The order of 2 forms of AsH₂N, by two-sided energy bounds

A. HNAsH is a chain H–N–As–H′ with dihedral angle τ (0° is cis), with z pointing from N to As and H in the yz plane on the +y side. It has N–H = 1.03 Å, N–As = 1.71 Å, As–H′ = 1.57 Å, ∠HNAs = 114°, ∠H′AsN = 103° and τ = 0°. Its state is the lowest ¹A′ in Cs, from 13a′² 14a′² 15a′² 16a′² 5a″².
B. HNAsH is a chain H–N–As–H′ with dihedral angle τ (0° is cis), with z pointing from N to As and H in the yz plane on the +y side. It has N–H = 1.03 Å, N–As = 1.72 Å, As–H′ = 1.55 Å, ∠HNAs = 107°, ∠H′AsN = 97° and τ = 180°. Its state is the lowest ¹A′ in Cs, from 13a′² 14a′² 15a′² 5a″² 16a′².

At each geometry Ĥ is the Coulomb Hamiltonian of 10 electrons (32 more are frozen) in 9 orbitals: the highest occupied orbitals of restricted Hartree–Fock in cc-pVTZ, and the virtual combinations that complete the STO-3G space by largest overlap. Its rounded integrals define a finite-basis problem, not the continuum one. Bound the energy differences, in mEh, from k Lanczos steps on each Hartree–Fock (HF) determinant. Bounds are rounded outwards. Widths are taken from the printed bounds; other table entries, intermediate steps and diagnostics use unrounded values.

As exceptions, Ritz differences, bounds on differences and percentages based on them come from bounds that are already rounded. The percentage after “at least” is rounded down.

Count each spectrum from its own HF energy (−2289.814 Eh for A), so that the first Lanczos element is a₁ = 0. Later diagonal elements are a_k, and off-diagonal ones b_k. β is the second level rounded down, proved by an untimed Cholesky factorization of the whole matrix with its lowest state lifted. Percentages are the largest uncertified weights of excitations.
form | HF energy | states | second level | β | largest part of b₁² | b₁ | a₂ | b₂
A | 0 | 2744 | 78% 5a″ → 6a″ | 211 | 15% 15a′ 5a″ → 6a″ 18a′ | 342.94 | 1442.14 | 673.62
B | −0.63193 | 2744 | 73% 5a″ → 6a″ | 200 | 14% 5a″² → 6a″² | 344.71 | 1431.30 | 665.70

The lowest Ritz value U is an upper bound, and Temple's U − σ²/(β − U) a lower one. Lehmann's, the best from the same moments, is the lowest level after adding the diagonal element that makes β an eigenvalue. Take k = 2. For B, U = 1431.30/2 − √(1431.30²/4 + 344.71²) ≈ −78.69, with the residual σ = 665.70×78.69/√(344.71² + 78.69²) = 148.15, so Temple gives −78.69 − 148.15²/278.69 ≈ −157.5. Lehmann's extra element is 200 + 665.70²/(1431.30 − 200 + 344.71²/200) = 442.8, which gives −144.7. For A, U = 1442.14/2 − √(1442.14²/4 + 342.94²) ≈ −77.40, with the residual σ = 673.62×77.40/√(342.94² + 77.40²) = 148.30, so Temple gives −77.40 − 148.30²/288.40 ≈ −153.7. Lehmann's extra element is 211 + 673.62²/(1442.14 − 211 + 342.94²/211) = 464.7, which gives −141.1.

To enclose the difference between A and B (uncertified, 1.842), start from that of the HF energies, add a bound on the first one's correlation energy, and subtract the opposite bound on the second's. The correlation energies shown use Lehmann's bound:
k | ms | correlation, B | correlation, A | Ritz difference (no bound) | Temple | Lehmann | width/difference
1 | 25 | [−594.2, 0] | [−557.4, 0] | 0.6 | [−556.8, 594.9] | [−556.8, 594.9] | 630
2 | 44 | [−144.7, −78.6] | [−141.1, −77.3] | 1.9 | [−74.5, 80.9] | [−61.9, 68.1] | 71
3 | 65 | [−106.4, −90.0] | [−105.1, −88.6] | 2.03 | [−22.3, 25.8] | [−14.5, 18.5] | 18
4 | 88 | [−98.9, −93.2] | [−97.7, −91.9] | 1.93 | [−8.3, 11.8] | [−3.9, 7.7] | 6.3
6 | 130 | [−95.78, −94.91] | [−94.55, −93.68] | 1.86 | [0.05, 3.67] | [0.99, 2.74] | 0.95
8 | 180 | [−95.318, −95.221] | [−94.11, −94.00] | 1.85 | [1.662, 2.017] | [1.742, 1.950] | 0.11
10 | 220 | [−95.267, −95.251] | [−94.056, −94.040] | 1.84 | [1.806, 1.878] | [1.826, 1.859] | 0.018
12 | 270 | [−95.262, −95.257] | [−94.052, −94.048] | 1.84 | [1.828, 1.853] | [1.836, 1.846] | 0.0054

Against the uncertified −95.26 and −94.05, the printed upper bounds at k = 4 are off by 2.06 and 2.15, which cancel to 0.09 in their difference. In the enclosure they add, along with Lehmann's 3.64 and 3.65, to 11.5 before its own rounding. The first row to prove that A lies above B is k = 6. Correlation within this space raises the difference by at least 190%.

form | largest weights (uncertified) | correlation, k = 12 | above B | kJ/mol | CCSD(T), kJ/mol
A | 91% RHF and 3.7% 5a″² → 6a″² | [−94.052, −94.048] | [1.836, 1.846] | [4.82, 4.85] | 4.4
B | 91% RHF and 3.6% 5a″² → 6a″² | [−95.262, −95.257] | 0 | 0 | 0

No other symmetry of the same spin in this space falls below these bounds. The last column, uncertified, correlates the valence electrons in all of cc-pVTZ. It puts A 9.0% below the middle of its interval, an effect of the small space that the bounds do not cover.